Band minimum with Rashba spin–orbit coupling, in a rectangular lattice with plane group p2gg

A spin-½ particle in the infinite plane has H = p² + 1.5 p₁σy − 1.5 p₂σx + V, where p₁ and p₂ are the components of −i∇ along ∇x and across it (on the side of ∇y), and

V = −2 C₁ − C₂
C₁ = cos x cos y
C₂ = sin 2x sin y

The coordinates are the phases bᵢ·r of the cell's reciprocal basis, so ∇² = ∂x² + 0.75∂y², with energies in units of ħ²b₁²/2m. Reciprocal vectors G = (h, j) have integer entries, and |G|² = h² + 0.75j². Bound its least energy E₁ over all Bloch vectors.

Bounds are rounded outwards (lower ones down, upper ones up), and squared distances are rounded up. Percentages come from the printed numbers.

Term by term V ≥ −(2×1 + 1×1) = −3, and subdividing the cell proves V ≥ v = −2.01. First bound E₀, the least energy of p² + V, whose eigenfunction is positive and so fully symmetric.

function | t = p² | mean square
f₁ = 1 | 0 | 1
f₂ = cos x cos y | 1.75 | 1/4
f₃ = cos 2y | 3 | 1/2
f₄ = cos 2x | 4 | 1/2
f₅ = sin x sin 2y | 4 | 1/4
f₆ = sin 2x sin y | 4.75 | 1/4
f₇ = cos 2x cos 2y | 7 | 1/4
f₈ = sin 3x sin 2y | 12 | 1/4

C₁f₁ = f₂
C₂f₁ = f₆
Vf₁ = −2 f₂ − f₆
C₁f₂ = (1/4) f₁ + (1/4) f₃ + (1/4) f₄ + (1/4) f₇
C₂f₂ = (1/4) f₅ + (1/4) f₈
Vf₂ = −0.5 f₁ − 0.5 f₃ − 0.5 f₄ − 0.25 f₅ − 0.5 f₇ − 0.25 f₈

Orthogonal to f₁ and f₂, p² + V ≥ t + v ≥ 3 − 2.01 = 0.99. So E = −0.629 is a lower bound if the Schur complement of p² + V − E on f₁ and f₂ is nonnegative. Each other function lowers that by at most the product of its couplings over t + v − E, which leaves [[a, b], [b, c]], with
a = 0.629 − 0.25/3.369 ≥ 0.5547
c = 0.59475 − 0.125/1.619 − 0.140625/2.619 − 0.0625/5.619 − 0.015625/10.619 ≥ 0.4512
b = −0.5
As a > 0 and ac ≥ b², E₀ ≥ −0.629. From above, f₁ + u f₂ has energy (−u + 0.4375 u²)/(1 + 0.25 u²), and u = 0.91 gives E₀ ≤ −0.453. More functions give −0.5478 ≤ E₀ ≤ −0.5477.

Without V the least energy is min [p² − 1.5 |p|] = −0.5625, so E₁ ≥ −2.573. Multiplying the minimizing spinor plane wave by that eigenfunction gives E₁ ≤ E₀ − 0.5625 ≤ −1.110. Completing squares, H = (p₁ + 0.75σy)² + (p₂ − 0.75σx)² − 1.125 + V. A gauge field, even a matrix one, can't bring the kinetic energy below that of the spinor's modulus, so this diamagnetic inequality gives E₁ ≥ E₀ − 1.125 ≥ −1.673. Or give a share s of p² to the spin terms and the rest to V, and add the two parts' least energies. These rows include the best of s = 0.1, 0.2, …, 0.9:

s | spin part ≥ | lattice part ≥ | E₁ ≥
0.5 | −1.125 | −0.872 | −1.997
0.7 | −0.804 | −1.105 | −1.909
0.9 | −0.625 | −1.483 | −2.108

V's symmetries, with the spin turned to match, and time reversal leave 1/4 of the zone, a quadrilateral with corners Γ = (0, 0), Y = (0, 1/2), X = (1/2, 0) and S = (1/2, 1/2). Keep 142 spinor waves, and use H ≥ p² − 1.5 |p| − 2.01 on the rest, with |p| ≥ |G| − max |k|, in a Schur complement at energy 0.5, to get a lower matrix. Cut the domain into cells, and let μ be the lower matrix's least eigenvalue at k, which is at most the lowest band there. For any point c, μ − |k − c|² is concave in k, so its least value at the corners bounds the whole cell. With rounded entries, eight triangles give E₁ ≥ −1.399:

corners | μ there | c | squared distance to c | least difference
Γ, (0, 1/4), (1/8, 1/8) | −1.386, −1.369, −1.382 | (0.03, 0.08) | 0.006, 0.023, 0.011 | −1.393
Γ, (1/4, 0), (1/8, 1/8) | −1.386, −1.376, −1.382 | (0.1, 0) | 0.010, 0.023, 0.013 | −1.399
(0, 1/4), Y, (1/4, 1/4) | −1.369, −1.322, −1.363 | (0.11, 0.25) | 0.013, 0.059, 0.020 | −1.383
(1/8, 1/8), (0, 1/4), (1/4, 1/4) | −1.382, −1.369, −1.363 | (0.11, 0.19) | 0.004, 0.015, 0.023 | −1.386
(1/8, 1/8), (1/4, 0), (1/4, 1/4) | −1.382, −1.376, −1.363 | (0.18, 0.09) | 0.004, 0.011, 0.025 | −1.388
(1/4, 0), X, (1/4, 1/4) | −1.376, −1.331, −1.363 | (0.29, 0.09) | 0.008, 0.051, 0.021 | −1.384
(1/4, 1/4), Y, S | −1.363, −1.322, −1.322 | (0.25, 0.43) | 0.025, 0.067, 0.067 | −1.389
(1/4, 1/4), X, S | −1.363, −1.331, −1.322 | (0.4, 0.24) | 0.023, 0.054, 0.061 | −1.386

Ritz's value at (1/16, 0), found by the bisection below, gives E₁ ≤ −1.38631. The slack is the distance to the best upper bound, as a share of E₀ − E₁ ≈ 0.839. Now bisect the worst cell repeatedly, each half keeping its parent's bound if that is better. Here the corner values and distances aren't rounded.

method | E₁ ≥ | slack | time
diamagnetic | −1.673 | 34% | –
sharing, s = 0.7 | −1.909 | 62% | –
two triangles | −1.466 | 9.5% | 32 ms
eight triangles | −1.397 | 1.3% | 0.2 s
30 triangles | −1.38653 | 0.026% | 0.7 s

So −1.38653 ≤ E₁ ≤ −1.38631. At Γ the band is at least −1.3852, so the minimum isn't there. The spin terms gain between 1.49 and 1.50 times what they do without V. At other couplings:

spin–orbit terms times | E₀ − E₁ | without V | a near-best k
0.5 | [0.214, 0.215] | 0.141 | (0, 0.48)
1 | [0.838, 0.839] | 0.563 | (0.06, 0)
1.5 | [1.694, 1.695] | 1.266 | (0, 0.44)